Free energy of a spin-1/2 Heisenberg cluster of seven sites

Quantum spins a, b, c, d, e, f, g of size 1/2 have H = ΣJ S·S′ = a·e + b·e + c·e + e·f + e·g − (a·f + b·c + b·d + c·d). With ħ and Boltzmann's constant 1, bound F = −T ln Z at T = 1.

Bounds are rounded outwards (lower ones down, upper ones up), and the gaps between them come from the printed numbers.

There are 2⁷ = 128 states. With X = S(S + 1) = 3/4, the means mₙ of Hⁿ over them are m₁ = 0, m₂ = ΣJ²XX′/3 = (5×(3/4)² + 4×(3/4)²)/3 = 27/16 and, with three triangles, aef, bcd and bce, m₃ = (2/3)ΣΠ(JX) − ΣJ³XX′/6 = (2/3)(−3×27/64) − (9/16)/6 = −15/16. Exact integer traces give the next ones as 1725/256, −1095/128, 147399/4096, −264117/4096.

Adding angular momenta, e·(a + b + c + f + g) ≥ −7/4, −a·f ≥ −1/4, −c·(b + d) ≥ −1/2 and −b·d ≥ −1/4, so H ≥ −11/4. Likewise e·(a + b + c + f + g) ≤ 5/4, −a·f ≤ 3/4 and −(b·c + b·d + c·d) ≤ 3/4, so H ≤ 11/4.

Z/128 is the mean over the spectrum of φ(x) = exp(−x), whose derivatives alternate in sign. A Gauss, Radau or Lobatto rule replaces the spectrum by a few weighted nodes with the same first K moments. It fixes none, one or both of those two ends as nodes, and the others are the roots of an orthogonal polynomial. By Hermite's remainder it overestimates Z if it has a node at −11/4, and otherwise underestimates it.
K = 2: Radau gives (27/148) φ(−11/4) + (121/148) φ(27/44) ≈ 2.8537 + 0.4426, so F ≥ −6.045.
   Radau gives (121/148) φ(−27/44) + (27/148) φ(11/4) ≈ 1.5102 + 0.0117, so F ≤ −5.271.
K = 3: Lobatto gives 0.13287 φ(−11/4) + 0.7795 φ(15/94) + 0.08764 φ(11/4) ≈ 2.078 + 0.665 + 0.006, so F ≥ −5.864.
   Gauss, from the roots of 144x² + 80x − 243, gives 0.39545 φ(−1.6062) + 0.60455 φ(1.051) ≈ 1.971 + 0.211, so F ≤ −5.632.
K = 4: Radau, from the roots of 5008x² − 3544x − 4569, gives (647/7175) φ(−11/4) + 0.4912 φ(−0.6648) + 0.41861 φ(1.3724) ≈ 1.4106 + 0.9549 + 0.1061, so F ≥ −5.757.
   Radau, from the roots of 8528x² + 11064x − 10509, gives 0.28552 φ(−1.9344) + 0.66849 φ(0.63704) + 0.04599 φ(11/4) ≈ 1.9758 + 0.3535 + 0.0029, so F ≤ −5.698.
K = 5: Lobatto, from the roots of 188464x² − 16160x − 190647, gives 0.078789 φ(−11/4) + 0.39149 φ(−0.96382) + 0.50736 φ(1.0496) + 0.022358 φ(11/4) ≈ 1.2325 + 1.0264 + 0.1776 + 0.0014, so F ≥ −5.744.
   Gauss, from the roots of 10352x³ + 9920x² − 35825x − 7035, gives 0.168688 φ(−2.32240) + 0.5163 φ(−0.1885) + 0.3150 φ(1.553) ≈ 1.7206 + 0.6234 + 0.0667, so F ≤ −5.731.
K = 6: Radau, from the roots of x³ − 0.43958x² − 2.4715x + 0.59573, gives 0.06477 φ(−11/4) + 0.2238 φ(−1.489) + 0.4757 φ(0.2364) + 0.2357 φ(1.692) ≈ 1.013 + 0.992 + 0.376 + 0.043, so F ≥ −5.738.
   Radau, from the roots of x³ + 1.5868x² − 2.6452x − 1.4541, gives 0.14064 φ(−2.4293) + 0.4510 φ(−0.4597) + 0.3965 φ(1.302) + 0.01189 φ(11/4) ≈ 1.596 + 0.714 + 0.108 + 0.001, so F ≤ −5.735.

Twenty traces took <0.01 s. Gaps are relative to −T ln 128 − F, which is 0.885 at the last row's midpoint.
K | F ≥ | F ≤ | gap
6 | −5.7375 | −5.7354 | 0.24%
7 | −5.73684 | −5.73651 | 0.037%
8 | −5.736659 | −5.736613 | 0.0052%
9 | −5.7366459 | −5.7366404 | 0.00062%
10 | −5.73664329 | −5.73664262 | 7.6×10⁻⁵%
For the lower bound at K = 6, the bond-by-bond floor −19/4 gives −5.7417, and the floor −2.73 from a certified diagonalization gives −5.7375.

The susceptibility has χT = tr M²e^(−H/T)/Z, with M = ΣSᶻ. The same rules bound that trace, on the spectrum weighted by M², and it is divided by the opposite bound on Z. The mean of M² over all states is ΣX/3 = 7/4, that of M²H is (2/9)ΣJXX′ = 1/8, and higher powers of H give 181/64, −275/128, 13179/1024, −42959/2048. With K = 12:
T | F ≥ | F ≤ | χT ≥ | χT ≤
4 | −19.628 | −19.627 | 1.718 | 1.719
2 | −10.153 | −10.152 | 1.699 | 1.700
1 | −5.737 | −5.736 | 1.760 | 1.761
1/2 | −3.924 | −3.923 | 2.100 | 2.101
1/4 | −3.235 | −3.233 | 2.547 | 2.558